Combining N-representability conditions on a budget: 8 electrons in 9 orbitals of acetylene beside the allyl cation, 2.80 Å apart

Acetylene beside the allyl cation, stacked in parallel 2.80 Å apart (atoms 1 to 4 are the first one's). Bond lengths in Å: C1–C2 1.19; C1–H3, C2–H4 1.05; C6–C7 1.38. We keep 8 electrons in 9 localized RHF/6-31G orbitals, and freeze the other 28. Filled in the mean field: 1 = σ(C1–H3), 2 = σ(C2–H4), 3 = π(C1–C2), 4 = π′(C1–C2). Empty: 5 = πx*(C6–C7), 6 = π*(C1–C2), 7 = π*′(C1–C2), 8 = σ*(C1–H3), 9 = σ*(C2–H4).

H = Σ h_pq E_pq + ½ Σ (pq|rs)(E_pq E_rs − δ_qr E_ps), where E_pq = a_p†a_q + b_p†b_q, and a and b annihilate up and down electrons. Our bounds are for this finite model, defined by these rounded integrals, with h_pq = h_qp, (pq|rs) = (qp|rs) = (rs|pq) and all others zero. Repulsion integrals under 8 were replaced by their mean field. All energies are in millihartree.
h11 = −3502, h22 = −3502, h33 = −3380, h44 = −3365, h55 = −1451, h66 = −3147, h77 = −3141, h88 = −2475, h99 = −2475, h12 = 26, h15 = −18, h18 = −380, h19 = −12, h25 = 8, h28 = −12, h29 = −380, h45 = −8, h56 = −31, h57 = −6, h58 = −2, h59 = −7, h68 = 5, h69 = −5, h78 = 1, h79 = −1, h89 = −17
(11|11) = 702, (11|22) = 212, (11|33) = 380, (11|44) = 379, (11|55) = 189, (11|66) = 413, (11|77) = 413, (11|88) = 666, (11|99) = 205, (22|22) = 702, (22|33) = 380, (22|44) = 379, (22|55) = 151, (22|66) = 413, (22|77) = 413, (22|88) = 205, (22|99) = 666, (33|33) = 480, (33|44) = 439, (33|55) = 182, (33|66) = 488, (33|77) = 451, (33|88) = 366, (33|99) = 366, (44|44) = 475, (44|55) = 175, (44|66) = 450, (44|77) = 484, (44|88) = 364, (44|99) = 364, (55|55) = 525, (55|66) = 179, (55|77) = 174, (55|88) = 184, (55|99) = 146, (66|66) = 520, (66|77) = 477, (66|88) = 397, (66|99) = 397, (77|77) = 516, (77|88) = 396, (77|99) = 396, (88|88) = 690, (88|99) = 199, (99|99) = 690
(13|13) = 22, (14|14) = 21, (16|16) = 35, (17|17) = 35, (18|18) = 160, (23|23) = 22, (24|24) = 21, (26|26) = 35, (27|27) = 35, (29|29) = 160, (34|34) = 20, (36|36) = 142, (37|37) = 14, (38|38) = 13, (39|39) = 13, (46|46) = 14, (47|47) = 140, (48|48) = 13, (49|49) = 13, (67|67) = 21, (68|68) = 22, (69|69) = 22, (78|78) = 22, (79|79) = 22
(11|15) = 18, (11|18) = 17, (11|19) = 12, (11|29) = 34, (11|36) = 129, (11|47) = 128, (22|18) = 34, (22|25) = −8, (22|28) = 12, (22|29) = 17, (22|36) = −129, (22|47) = −128, (33|18) = 81, (33|29) = 81, (44|18) = 81, (44|29) = 81, (44|45) = 8, (55|13) = −11, (55|16) = −15, (55|26) = 9, (55|29) = 11, (55|36) = 13, (55|45) = −9, (55|47) = 10, (66|15) = 8, (66|18) = 93, (66|29) = 93, (66|45) = 8, (77|15) = 8, (77|18) = 92, (77|29) = 92, (77|45) = 9, (88|15) = 17, (88|18) = −23, (88|19) = 12, (88|29) = 33, (88|36) = 123, (88|47) = 122, (99|18) = 33, (99|25) = −8, (99|28) = 12, (99|29) = −23, (99|36) = −123, (99|47) = −122
(13|16) = 26, (13|38) = 15, (13|68) = 19, (14|17) = 26, (14|48) = 15, (14|78) = 19, (16|26) = −8, (16|38) = 19, (16|68) = 25, (17|27) = −8, (17|48) = 19, (17|78) = 25, (18|29) = 10, (18|36) = 37, (18|47) = 36, (23|26) = −26, (23|39) = 15, (23|69) = −19, (24|27) = −26, (24|49) = 15, (24|79) = −19, (26|39) = −19, (26|69) = 25, (27|49) = −19, (27|79) = 25, (29|36) = −37, (29|47) = −36, (34|67) = 18, (36|47) = 113, (37|46) = 14, (38|68) = 17, (39|69) = −17, (48|78) = 17, (49|79) = −17

What is the best lower bound on the energy E of the lowest singlet that we can find, if the conditions that we add to P, Q and G may cost 4000 in all? The variational 2-RDM (two-electron reduced density matrix) lower bound, or bootstrap, is a semidefinite program. Its unknowns are the one- and two-body moments (expectation values), and it minimizes ⟨H⟩ under conditions that the true state meets. The moments that it finds, the minimizer, need not be those of any state. They can be taken real, and averaged over spin rotations. We start with the sum rules ⟨N⟩ = 8, ⟨E_pq N⟩ = 8⟨E_pq⟩ and ⟨S²⟩ = 0, and with ⟨O†O⟩ ≥ 0 for every O that removes two electrons (the P condition), adds two (Q) or moves one (G).

For orbital 1, say, α1 = a1†a1, β1 = b1†b1, α1′ = 1 − α1, n1 = E11, m1 = 2 − n1, S1 is its spin, and z1, s1 and d1 project on zero, single and double occupation. A configuration lists the number of electrons in each orbital. The upper bound comes from a truncated configuration-interaction (CI) trial state, here multireference CISD (up to two electrons moved from 222200000, 221101100 or 220202000), at −16784.135. Its main configurations, with their weights rounded down, are 222200000 92.0%, 221101100 2.2%, 220202000 1.8%, 222000200 1.6%, 202200002 0.59%, 022200020 0.59%. We build several such states with the help of full CI, which is affordable here, and pick one with a small error. Full CI also guides the search, by showing how much is left to gain. Numbers are computed in floating point unless they are called proved. Proved bounds are rounded outwards. Unproved energies and gains can be off by 1 in their last digit, as we round them so that they add up. Working uses the printed numbers, an expectation value given without working uses the unrounded moments, and a 0 may be a small number rounded.

P, Q and G give −16798.233, which leaves a gap of 14.098. We show a few of the moments, rounded, in units of 10⁻⁴. We mostly pick ones that differ a lot from the trial state's, or that a test below depends on.
moment | meaning | trial state | minimizer
z2 | σ(C2–H4) empty | 68 | 108
m1m2 | holes in σ(C1–H3) times holes in σ(C2–H4) | 2 | 262
m1n9 | holes in σ(C1–H3) times electrons in σ*(C2–H4) | 1 | 218
S2·S3 | spin correlation of σ(C2–H4) and π(C1–C2) | −13 | −12
E32E96 | electrons from σ(C2–H4) to π(C1–C2) and from π*(C1–C2) to σ*(C2–H4) | 223 | 335
E42E97 | electrons from σ(C2–H4) to π′(C1–C2) and from π*′(C1–C2) to σ*(C2–H4) | 219 | 334
E63E74 | electrons from π(C1–C2) to π*(C1–C2) and from π′(C1–C2) to π*′(C1–C2) | −2834 | −3277
Against the trial state, the minimizer changes the terms of H that move no electrons by +19.89. Among the others, it saves most on moving two electrons from π(C1–C2) and π′(C1–C2) to π*(C1–C2) and π*′(C1–C2) (−9.65), then a pair from σ(C1–H3) to σ*(C1–H3) (−4.72), then a pair from σ(C2–H4) to σ*(C2–H4) (−4.68).
With K = n5 + n6 + n7 + n8 + n9 electrons excited, ⟨K(K − 1)⟩/⟨K⟩ would be 1 for double excitations alone. It is 1.13 in the trial state and 1.84 in the minimizer, whose excitations come in larger bunches.

Erdahl's T1 condition is ⟨O†O + OO†⟩ ≥ 0 for any sum O of products of three annihilators. The three-body terms cancel. T2 is like T1, but for products of a creator followed by two annihilators. The negative eigenvalues of the whole T1 matrix, over spin orbitals, add up to −2544 in those units, with most weight on products of the orbitals 269 (5%), 347 (5%), 168 (5%) and 279 (5%). Those of T2 add up to −13305, led by 7†47 (2%), 6†36 (2%), 2†29 (2%) and 1†18 (2%).

To find the numbered tests, we scan thousands of simple inequalities at the minimizer, and pick a few that it breaks, favouring short ones with a large estimated gain.

(1) This tests the amplitude for moving two electrons from σ(C2–H4) and π*′(C1–C2) to π′(C1–C2) and σ*(C2–H4) with the T2 operators u = b2†a2a9, v = b3†a2a6 and w = b4†a2a7, writing (u,v) for ⟨u†v + vu†⟩.
(u,u) = ⟨α2β2′α9 + α2′β2α9′⟩ = ⟨α2′ − α2′β2′ − α2′α9 + β2′α9⟩ = 110 − 108 − 105 + 105 = 2
(v,v) = ⟨α2β3′α6 + α2′β3α6′⟩ = ⟨α2′ − α2′β3′ − α2′α6 + β3′α6⟩ = 110 − 40 − 39 + 262 = 293
(w,w) = ⟨α2β4′α7 + α2′β4α7′⟩ = ⟨α2′ − α2′β4′ − α2′α7 + β4′α7⟩ = 110 − 36 − 38 + 259 = 295
(u,v) = ⟨−a9†b3†b2a6⟩ = −81
(u,w) = ⟨−a9†b4†b2a7⟩ = −82
(v,w) = ⟨−a7†b3†b4a6⟩ = 112
For O = 6u + v + w, (O,O) = 36(2) + 293 + 295 + 12(−81) + 12(−82) + 2(112) = −1072, which is impossible. The trial state gives 152.

(2) W = 3 S2·S3 + 2 S2·S4 vanishes unless σ(C2–H4) has an unpaired electron. If only orbital 3 has one too, W ≥ −9/4, and if only 4 has, W ≥ −3/2. If both have, W is 5/4 in the quartet and −5/4 ± ½√7 in the doublets. So, rounding down, W ≥ −(21/8) s2.
⟨(21/8) s2 + 3 S2·S3 + 2 S2·S4⟩ = (21/8)(4) + 3(−12) + 2(−10) = −45.5, which is impossible. The trial state gives 30.

(3) This tests the amplitude for moving two electrons from σ(C2–H4) and π*(C1–C2) to π(C1–C2) and σ*(C2–H4) with the T2 operators u = b2†a2a9, v = b2†a3a6 and w = b3†a2a6.
(u,u) = ⟨α2β2′α9 + α2′β2α9′⟩ = ⟨α2′ − α2′β2′ − α2′α9 + β2′α9⟩ = 110 − 108 − 105 + 105 = 2
(v,v) = ⟨β2′α3α6 + β2α3′α6′⟩ = ⟨α3′ − β2′α3′ + β2′α6 − α3′α6⟩ = 388 − 40 + 46 − 372 = 22
(w,w) = ⟨α2β3′α6 + α2′β3α6′⟩ = ⟨α2′ − α2′β3′ − α2′α6 + β3′α6⟩ = 110 − 40 − 39 + 262 = 293
(u,v) = ⟨a2†a9†a6a3⟩ = 3
(u,w) = ⟨−a9†b3†b2a6⟩ = −81
(v,w) = ⟨−a3†b3†b2a2⟩ = −39
For O = 4u + v + w, (O,O) = 16(2) + 22 + 293 + 8(3) + 8(−81) + 2(−39) = −355, which is impossible. The trial state gives 150.

(4) The spin of σ(C2–H4) can't pair fully with π(C1–C2), π′(C1–C2) and σ*(C1–H3) at once. They have spin j ≤ 3/2, and its product with a spin ½ is at least −(j + 1)/2. So S2·(S3 + S4 + S8) ≥ −(5/4) s2.
⟨(5/4) s2 + S2·S3 + S2·S4 + S2·S8⟩ = (5/4)(4) + (−12) + (−10) + 0 = −17, which is impossible. The trial state gives 19.2. Mixing in 17/36.2 ≈ 47% of the trial state would repair it, so alone it can close at most that much of the gap.

T2′ extends T2 by letting each of its two squares add its own single annihilators, on any of the same orbitals, to O. Braces limit O to some orbitals. Three sets in braces give the orbitals for each of O's three factors. Doublet or quartet limits O to that spin.
A condition's cost is its number of Lagrange multipliers: one for an equation or inequality, and r(r + 1)/2 for each spin block with r rows, which makes 10044 for P, Q and G. Its least eigenvalue is that of its matrix at the current minimizer, in the moments' units, with a row for each distinct product of operators. Its gain is the rise in the bound when we add it and solve again.
These are the candidates, each tried on its own. Some come from the tests. The others are of types drawn at random, with any orbitals picked from many choices for a large estimated gain, at this minimizer or at the one with another candidate added.
condition | cost | least eigenvalue | gain
(a) (4) alone | 1 | – | 0.071
(b) (1) with any coefficients | 6 | −29 | 1.221
(c) T2′ on {2,6,9} | 606 | −13 | 0.167
(d) T2′ on {1,3,6} | 606 | −12 | 0.089
(e) T1 on {2,3,6,7,9} | 875 | −36 | 1.402
(f) quartet T2 on {2,3,4,6,9} | 1275 | −35 | 1.203
(g) T2′ on {1,2,3,6,9}†{2,9}{2,6,9} | 1395 | −34 | 1.451
(h) T2 on {1,3,4,5,6,8}†{1}{6,7,8,9} | 1476 | −29 | 1.213

Do the gains add? We try some pairs.
conditions | cost | sum of their gains | gain together
(a) and (e) | 876 | 1.473 | 1.402
(a) and (g) | 1396 | 1.522 | 1.453
(c) and (d) | 1212 | 0.256 | 0.230
(c) and (e) | 1481 | 1.569 | 1.461
(c) and (h) | 2082 | 1.380 | 1.377
(d) and (e) | 1481 | 1.491 | 1.433
(d) and (f) | 1881 | 1.292 | 1.327
(d) and (g) | 2001 | 1.540 | 1.498
(d) and (h) | 2082 | 1.302 | 1.251
(e) and (g) | 2270 | 2.853 | 1.969
(f) and (g) | 2670 | 2.654 | 1.654
(f) and (h) | 2751 | 2.416 | 2.298
Of these pairs, (f) and (g) overlap most, by 1.000. (d) and (f) help each other most, by 0.035.

These are all the combinations that fit the budget and leave no room for another candidate.
conditions | cost | sum of their gains | gain together
(a), (b), (c), (d), (e) and (f) | 3369 | 4.153 | 2.620
(a), (b), (c), (d), (e) and (g) | 3489 | 4.401 | 2.523
(a), (b), (c), (d), (e) and (h) | 3570 | 4.163 | 3.418
(a), (b), (c), (d), (f) and (g) | 3889 | 4.202 | 2.010
(a), (b), (c), (d), (f) and (h) | 3970 | 3.964 | 2.785
(a), (b), (c), (g) and (h) | 3484 | 4.123 | 2.896
(a), (b), (d), (g) and (h) | 3484 | 4.045 | 2.917
(a), (b), (e), (f) and (g) | 3552 | 5.348 | 2.602
(a), (b), (e), (f) and (h) | 3633 | 5.110 | 3.616
(a), (b), (e), (g) and (h) | 3753 | 5.358 | 3.543
We keep (a), (b), (e), (f) and (h). Adding up the separate gains would have chosen (a), (b), (e), (g) and (h), and lost 0.073.

The gap is now 10.482. What is still wrong with the minimizer?
moment | meaning | trial state | minimizer
d8 | σ*(C1–H3) doubly occupied | 63 | 84
m1m2 | holes in σ(C1–H3) times holes in σ(C2–H4) | 2 | 194
m1n8 | holes in σ(C1–H3) times electrons in σ*(C1–H3) | 284 | 380
m2n8 | holes in σ(C2–H4) times electrons in σ*(C1–H3) | 1 | 164
E63E74 | electrons from π(C1–C2) to π*(C1–C2) and from π′(C1–C2) to π*′(C1–C2) | −2834 | −3166
Against the trial state, the minimizer changes the terms of H that move no electrons by +16.31. Among the others, it saves most on moving two electrons from π(C1–C2) and π′(C1–C2) to π*(C1–C2) and π*′(C1–C2) (−7.07), then a pair from π′(C1–C2) to π*′(C1–C2) (−4.51), then a pair from σ(C1–H3) to σ*(C1–H3) (−3.04).
⟨K(K − 1)⟩/⟨K⟩ is 1.73, against 1.13 in the trial state.

The negative eigenvalues of T1 add up to −1816, led by 347 (5%), 168 (4%), 178 (4%) and 467 (3%). Those of T2 add up to −10527, led by 7†47 (2%), 4†47 (2%), 6†36 (1%) and 3†18 (1%).

(5) X = m1 − n8, or 2 less the electrons in σ(C1–H3) and σ*(C1–H3), takes integer values, so X² ≥ X.
⟨X⟩ = ⟨m1 − n8⟩ = 230 − 196 = 34
⟨X²⟩ = ⟨m1 + n8 + 2 z1 + 2 d8 − 2 m1n8⟩ = 230 + 196 + 2(90) + 2(84) − 2(380) = 14
⟨½X(X − 1)⟩ = ½(14) − ½(34) = −10, which is impossible. The trial state gives 6.9.

(6) This tests the amplitude for moving a pair from σ(C1–H3) to π(C1–C2) with the T1 operators u = a1b1a8, v = a3b3a8 and w = a4b4a8.
(u,u) = ⟨α1β1α8 + α1′β1′α8′⟩ = ⟨α8 + α1′β1′ − α1′α8 − β1′α8⟩ = 98 + 90 − 95 − 95 = −2, which is already impossible
(v,v) = ⟨α3β3α8 + α3′β3′α8′⟩ = ⟨α8 + α3′β3′ − α3′α8 − β3′α8⟩ = 98 + 236 − 22 − 21 = 291
(w,w) = ⟨α4β4α8 + α4′β4′α8′⟩ = ⟨α8 + α4′β4′ − α4′α8 − β4′α8⟩ = 98 + 234 − 21 − 22 = 289
(u,v) = ⟨a3†b3†b1a1⟩ = 47
(u,w) = ⟨a4†b4†b1a1⟩ = 44
(v,w) = ⟨a4†b4†b3a3⟩ = 21
For O = 8u − v − w, (O,O) = 64(−2) + 291 + 289 − 16(47) − 16(44) + 2(21) = −962, which is impossible. The trial state gives 107.

Leaving out each addition in turn would lose 0.000, 0.458, 1.023, 0.202 and 1.062. So (4) could now be dropped. For comparison, P, Q and G would leave 5.536 with all of T1 at a cost of 32490, or 2.097 with all of T2′ at a cost of 332028.

For the conditions that we kept, the Lagrange multipliers write H as a constant plus terms with nonnegative expectation values (a sum-of-squares certificate, too long to print). Rounding them and the trial state, checking in exact arithmetic and rounding the result outwards proves −16794.618 ≤ E ≤ −16784.135.
Evaluating the certificate in the trial state shows where the remaining gap is, rounded so as to add up: 1.480 in P, 0.835 in Q, 6.966 in G, 0.278 in (1) with any coefficients, 0.314 in T1 on {2,3,6,7,9}, 0.215 in quartet T2 on {2,3,4,6,9} and 0.394 in T2 on {1,3,4,5,6,8}†{1}{6,7,8,9}. The other condition has under 0.001. Full CI gives −16785.430, so 1.295 of the gap is the trial state's own error.